Two spin-½ fermions in a quartic double well, in one dimension

Two spin-½ fermions (ħ = m = 1) move in the continuum on the whole line, in the potential v(x) = 0.02x⁴ − 0.08x² + 0.05x. They have the Rydberg-dressed repulsion w(r) = 1/[1 + r⁶]. E is the lowest singlet, and E′ the lowest triplet.

Bounds, including those on v and orbital energies, are rounded outwards (lower ones down, upper ones up); a tiny safety margin can shift even round values. Tabulated gaps come from the printed numbers.

Cutting the line at ±6 with Neumann conditions can only lower E, and v ≥ 22.739 outside. With one or two particles out there, their repulsion dropped and the rest bounded as below, the energy is at least 0.072 + 22.739 = 22.811 or 2 × 22.739 = 45.478. So a lower bound for |x| < 6 holds on the whole line, up to 22.811.

Inside the cuts, orbitals 1 to 4 have energies of at least 0.072, 0.420, 0.967, 1.610. Dropping w gives E ≥ 2 × 0.072 = 0.144.

A preliminary trial state gives E ≤ 0.45. Bazley's inequality w ≥ P[P(w + c)⁻¹P]⁻¹P − c holds for any projection P and shift c > 0. If P keeps the orbital products with energy under the cutoff 0.45 + c, all others stay at or above 0.45, and a finite matrix gives the bound. For the orbitals (1,1) alone, ⟨w⟩ ≈ 0.455 would become 1/1.907 − 0.3 ≈ 0.224 at c = 0.3. The cutoff 0.75 keeps (1,1) and (1,2), where 1/(w + 0.3) ≈ [[1.907, −0.172], [−0.172, 1.687]]. From unrounded entries and orbital energies, H becomes [[0.373, 0.054], [0.054, 0.791]], which gives 0.366. The best trial state's main configurations in the first eight orbitals have these uncertified weights.
orbitals | energy | in that matrix's lowest state | in the best trial state
(1,1) | 2 × 0.072 = 0.144 | 0.9841 | 0.8305
(2,2) | 2 × 0.420 = 0.840 | left out | 0.1000
(1,3) | 0.072 + 0.967 = 1.039 | left out | 0.0404
(1,2) | 0.072 + 0.420 = 0.492 | 0.0159 | 0.0211
(3,3) | 2 × 0.967 = 1.934 | left out | 0.0038
(2,4) | 0.420 + 1.610 = 2.030 | left out | 0.0023
(2,3) | 0.420 + 0.967 = 1.387 | left out | 0.0005
all others | – | under 0.0005 | 0.0014

Rayleigh–Ritz with walls at ±6 gives upper bounds, and gaps are relative to w's effect, 0.300.
c | cutoff | Neumann states | lower | upper | gap | time
0.3 | 0.75 | 2 | 0.36 | 0.60 | 80% | 0.11 s
1 | 1.45 | 5 | 0.431 | 0.458 | 9.0% | 90 ms
3 | 3.45 | 14 | 0.4427 | 0.4444 | 0.57% | 90 ms
7 | 7.45 | 38 | 0.44336 | 0.44374 | 0.13% | 0.13 s
15 | 15.45 | 101 | 0.44354 | 0.44368 | 0.047% | 0.22 s
30 | 30.45 | 266 | 0.4435708 | 0.4435781 | 0.0024% | 0.38 s
At the fixed cutoff 15.45, c = 0.75 gives 0.442078, c = 7.5 gives 0.443424, c = 15 gives 0.443542 and c = 16.5 gives only the omitted states' 15.45 − 16.5 = −1.05. Altogether 0.4435708 ≤ E ≤ 0.4435781. Even without w, the enclosures of the orbital energies would leave a gap of 2.4×10⁻⁶.

The same method encloses the other state.
state | bound without w (inside the cuts) | main orbitals and weight | lower | upper | minus E
lowest triplet | 0.492 | (1,2), 99% | 0.5505677 | 0.5505775 | [0.1069896, 0.1070067]

Other repulsions give:
w | E | E′ − E
0.1/[1 + r⁶] | [0.18803, 0.18804] | [0.31137, 0.31139]
0.25/[1 + r⁶] | [0.24759, 0.24761] | [0.26175, 0.26178]
0.5/[1 + r⁶] | [0.33043, 0.33044] | [0.19410, 0.19413]
1.5/[1 + r⁶] | [0.51032, 0.51034] | [0.06172, 0.06176]